Randomly cut springs in a harmonic ABB chain: the zero-point energy

Atoms of mass 1 (A) and 3 (B) on the infinite ABB chain (the pattern A, B, B repeats) have one displacement x each. An A site (1/3 of all) has 2 AB bonds, and a B site has 1 AB bond and 1 BB bond. A bond costs ½K(x_i − x_j)², with K = 1 (AB) and 1 (BB). Independently, with probability 1/3, each AB bond is removed.
Bound the quantum ground-state energy per atom, e, with ħ = 1.

Bounds and ranges, including those in percent, are rounded outwards (lower ends down, upper ends up). Gaps and other percentages come from the printed bounds.

Let ξ = 1 or 0 be the factor on an AB bond's stiffness, so that ξ_k = ⟨ξᵏ⟩ = 2/3 for every k ≥ 1. With D the force-constant matrix in mass-weighted coordinates, e = ½ tr √D per atom. This is 0.460325 to 0.460358 if every ξ = 1, and 0.136082 to 0.136083 if every ξ = 0. It is jointly concave in the ξ's and, as a trace norm, jointly convex in their square roots. By Jensen's inequality, the uniform crystal with ξ = 2/3 gives e ≤ 0.3991, and that with ξ = 4/9 = ⟨√ξ⟩² gives e ≥ 0.3493. Raising one ξ lowers D^(−1/2), and with it the slope of e in any other, so e is also concave in the probability. Two pure domains thus give e ≥ 2/3 × 0.460325 + 1/3 × 0.136082 ≥ 0.3522.

At most μ₀ = 7/9 mode per atom can have ω > 0. The moments μ_k = tr Dᵏ per atom are sums over closed walks on the springs. Staying on one has the weight K(1/m_i + 1/m_j), and stepping to another at the same atom ±K/m. Using one AB bond j times brings a factor ξ_j:
μ₁ = 2/9 + (8/9)ξ₁ = 22/27
μ₂ = 4/27 + (4/27)ξ₁ + (32/27)ξ₂ + (2/3)ξ₁² = 4/3
μ₃ = 8/81 + (4/27)ξ₁ + (8/27)ξ₂ + (128/81)ξ₃ + (8/3)ξ₁ξ₂ = 640/243
μ₄ = 16/243 + (32/243)ξ₁ + (68/243)ξ₂ + (4/243)ξ₁² + (128/243)ξ₃ + (8/27)ξ₁ξ₂ + (512/243)ξ₄ + (128/27)ξ₁ξ₃ + (82/27)ξ₂² = 12448/2187

Now 2e sums ω over the modes, and μ_k sums ω²ᵏ. By Hölder's inequality, e ≤ ½√(μ₀μ₁) ≤ 0.3981 and e ≥ ½√(μ₁³/μ₂) ≥ 0.3184. Polynomials that are nonnegative for ω ≥ 0 and have no odd power beyond ω, summed over the modes, do better:
(ω − 0.5)²(ω − 1.5)²(ω² + 4ω + 4.75) = ω⁶ − 5.75ω⁴ + 14.6875ω² − 12ω + 2.671875 ≥ 0, so 24e ≤ 2.671875μ₀ + 14.6875μ₁ − 5.75μ₂ + μ₃, or e ≤ 0.3756.
ω(ω − 1)²(ω − 1.5)²(124ω³ + 620ω² + 1111ω + 750) = 124ω⁸ − 842ω⁶ + 2155.75ω⁴ − 3125.25ω² + 1687.5ω ≥ 0, so 3375e ≥ 3125.25μ₁ − 2155.75μ₂ + 842μ₃ − 124μ₄, or e ≥ 0.3508.

Such polynomials with n double roots need the moments up to μ_2n, and the best roots are Gauss nodes. The moments are exact, from an expansion in the fluctuations of ξ with the listed number of terms.
n | μ_2n/μ_(2n−1) | terms | e ≥ | e ≤ | gap/upper bound | seconds from n − 1 to n
2 | 2.16 | 31 | 0.3522 | 0.3715 | 5.2% | 0.002
3 | 2.32 | 63 | 0.3592 | 0.3672 | 2.2% | 0.002
4 | 2.37 | 132 | 0.3621 | 0.3656 | 0.96% | 0.003
5 | 2.39 | 248 | 0.36323 | 0.36525 | 0.55% | 0.003
6 | 2.40 | 432 | 0.36407 | 0.36511 | 0.28% | 0.004
8 | 2.40 | 1316 | 0.36450 | 0.36496 | 0.13% | 0.008
10 | 2.40 | 3696 | 0.364708 | 0.364922 | 0.059% | 0.02
12 | 2.41 | 9856 | 0.364804 | 0.364905 | 0.028% | 0.04
14 | 2.41 | 26544 | 0.364846 | 0.364900 | 0.015% | 0.1
16 | 2.41 | 68928 | 0.364861 | 0.364896 | 0.0096% | 0.3
In all, 0.364861 ≤ e ≤ 0.364896.

The random mixture lies 3.57% to 3.60% above two pure domains. At other probabilities, with n = 15:
probability | μ₁ | μ₂ | e ≥ | e ≤ | excess over domains
0.1 | 46/45 | 2549/1350 | 0.43331 | 0.43363 | 1.25% to 1.34%
0.25 | 8/9 | 329/216 | 0.390165 | 0.390252 | 2.86% to 2.90%
0.5 | 2/3 | 53/54 | 0.311819 | 0.311827 | 4.559% to 4.569%
0.75 | 4/9 | 113/216 | 0.226891 | 0.226892 | 4.484% to 4.490%
0.9 | 14/45 | 389/1350 | 0.173087 | 0.173088 | 2.715% to 2.720%